Contact forces on a line: energy bounds for AAAABB with masses 1 : 2

Particles on a continuous line, at zero total momentum, have H = Σpᵢ²/2mᵢ − Σgᵢⱼ δ(xᵢ − xⱼ), with ħ = 1, masses m_A = 1 and m_B = 2, and couplings g_AA = 1, g_AB = 1 and g_BB = 3. Like particles are bosons. Bound the bottom E of the spectrum of AAAABB, and test its stability.

Bounds given as decimals are rounded outwards (lower ones down, upper ones up), and decimal values of ε down. Percentages come from the printed numbers.

Pairs. If the kinetic energy is shared out as Σaᵢⱼpᵢⱼ², with pᵢⱼ conjugate to xᵢ − xⱼ, each attractive pair contributes at least −g²/4a. With μ the reduced mass, the naive a = 1/(10μ) drops the pairs' overall motion, and Hall and Post's a = (mᵢ + mⱼ)/(2μΣm) does not. Their optimized version also mixes spectators' momenta into each pᵢⱼ (particles are numbered alphabetically). Percentages are gaps to the best upper bound, relative to its size.
The attractive pairs AA, AB and BB get a = (1/5, 3/20, 1/10) and E ≥ 6 × (−5/4) + 8 × (−5/3) − 45/2 = −130/3 (170%), or a = (1/4, 9/32, 1/4) and E ≥ 6 × (−1) + 8 × (−8/9) − 9 = −199/9 (38%). With p₁₂ = (p₁ − p₂)/2, p₁₅ = (p₁ − p₅)/2 − (1/5)(p₂ + p₃ + p₄) − (3/10)p₆ and p₅₆ = (p₅ − p₆)/2, the shares can be a = (0.2822, 0.2222, 0.4288), rounded down, and E ≥ −19.57 (22%).

Orderings. Cut space into the orderings of the particles, and split each contact's g into shares y and y′ for the two orderings that meet there. In one ordering, give the particles numbers u that step up by y from left to right. Completing the squares |∂ᵢΨ + 2mᵢuᵢΨ|², with Σmu shifted to 0, absorbs those shares and leaves the energy ε = −2[Σmu² − (Σmu)²/Σm], so E ≥ min ε. One choice is y = g/2. Another is Barta's, 2mᵢuᵢ = −∂ᵢ ln ψ for ψ = exp(−Σκᵢⱼ|xᵢ − xⱼ|) with κ = μg, and then ε is ψ's local energy. Mirror images are counted together.
Here κ = 1/2 (AA), 2/3 (AB) and 3 (BB).
ordering | ε for y = g/2 | 2mu from ψ | its ε
AAAABB | −23 | −17/6, −11/6, −5/6, 1/6, −1/3, 17/3 | −127/9
AAABAB | −183/16 | −17/6, −11/6, −5/6, −5/3, 3/2, 17/3 | −143/9
AAABBA | −23 | −17/6, −11/6, −5/6, −5/3, 13/3, 17/6 | −139/9
AABAAB | −47/4 | −17/6, −11/6, −3, 1/2, 3/2, 17/3 | −155/9
AABABA | −159/16 | −17/6, −11/6, −3, 1/2, 13/3, 17/6 | −151/9
AABBAA | −23 | −17/6, −11/6, −3, 3, 11/6, 17/6 | −143/9
ABAAAB | −207/16 | −17/6, −13/3, −1/2, 1/2, 3/2, 17/3 | −163/9
ABAABA | −11 | −17/6, −13/3, −1/2, 1/2, 13/3, 17/6 | −53/3
BAAAAB | −15 | −17/3, −3/2, −1/2, 1/2, 3/2, 17/3 | −167/9
Halving is limited by AAAABB, where u = (0, 1/2, 1, 3/2, 2, 7/2) and E ≥ −2[36 − 14²/8] = −23 (43%). Barta's choice is limited by BAAAAB, and gives E ≥ −167/9 (16%).

Best shares. Maximizing min ε, with y + y′ ≥ g at each contact, is a convex problem, whose solution is rounded here. The last column compares its multipliers with the orderings' probabilities in the best one-term trial state, each rounded so that they add up to 1.
ordering | y | ε | probability
AAAABB | 0.5, 0.5, 0.5, 0.006, 1.5 | −16.08 | 0.129 / 0.144
AAABAB | 0.5, 0.5, 0.169, 0.994, 0.73 | −16.07 | 0.111 / 0.115
AAABBA | 0.5, 0.5, 0.088, 1.5, 0.27 | −16.09 | 0.225 / 0.227
AABAAB | 0.5, 0.315, 0.831, 0.5, 0.665 | −16.08 | 0.089 / 0.087
AABABA | 0.5, 0.247, 0.912, 0.823, 0.335 | −16.07 | 0.175 / 0.170
AABBAA | 0.5, 0.177, 1.5, 0.177, 0.5 | −16.09 | 0.130 / 0.126
ABAAAB | 0.447, 0.685, 0.5, 0.5, 0.609 | −16.07 | 0.063 / 0.059
ABAABA | 0.391, 0.753, 0.5, 0.753, 0.391 | −16.08 | 0.061 / 0.057
BAAAAB | 0.553, 0.5, 0.5, 0.5, 0.553 | −16.09 | 0.017 / 0.015
So E ≥ −16.09, and with six decimals in y, E ≥ −16.075 (0.12%, 0.1 s).

Upper bounds. The state exp(−Σ c × gap between neighbours) is continuous if each rate c depends only on the two groups that the gap separates, and an ordering then has weight Π1/c, as does its mirror image.
Barta's ψ has c = 17/6 (A|AAABB), 17/3 (B|AAAAB), 14/3 (AA|AABB), 43/6 (AB|AAAB), 16/3 (BB|AAAA), 11/2 (AAA|ABB) and 23/3 (AAB|AAB), and the weighted mean of its ε gives E ≤ −16.02. Rates (2.9, 5.7, 4.8, 7.1, 5.7, 5.7, 7.6) give −16.043, and a sum of six such terms gives −16.056 (6.5 s).

Result. The same method bounds the fragments, whose energies are the break-up thresholds. For the whole cluster, −16.075 ≤ E ≤ −16.056. The thresholds obey E(AAABB) ≥ −11.342, E(AABB) + E(AA) ≥ −8.245, E(AAAA) + E(BB) ≥ −7.000 and E(ABB) + E(AAA) ≥ −6.794, and the rest are no lower than the last, so AAAABB is stable by at least 4.7.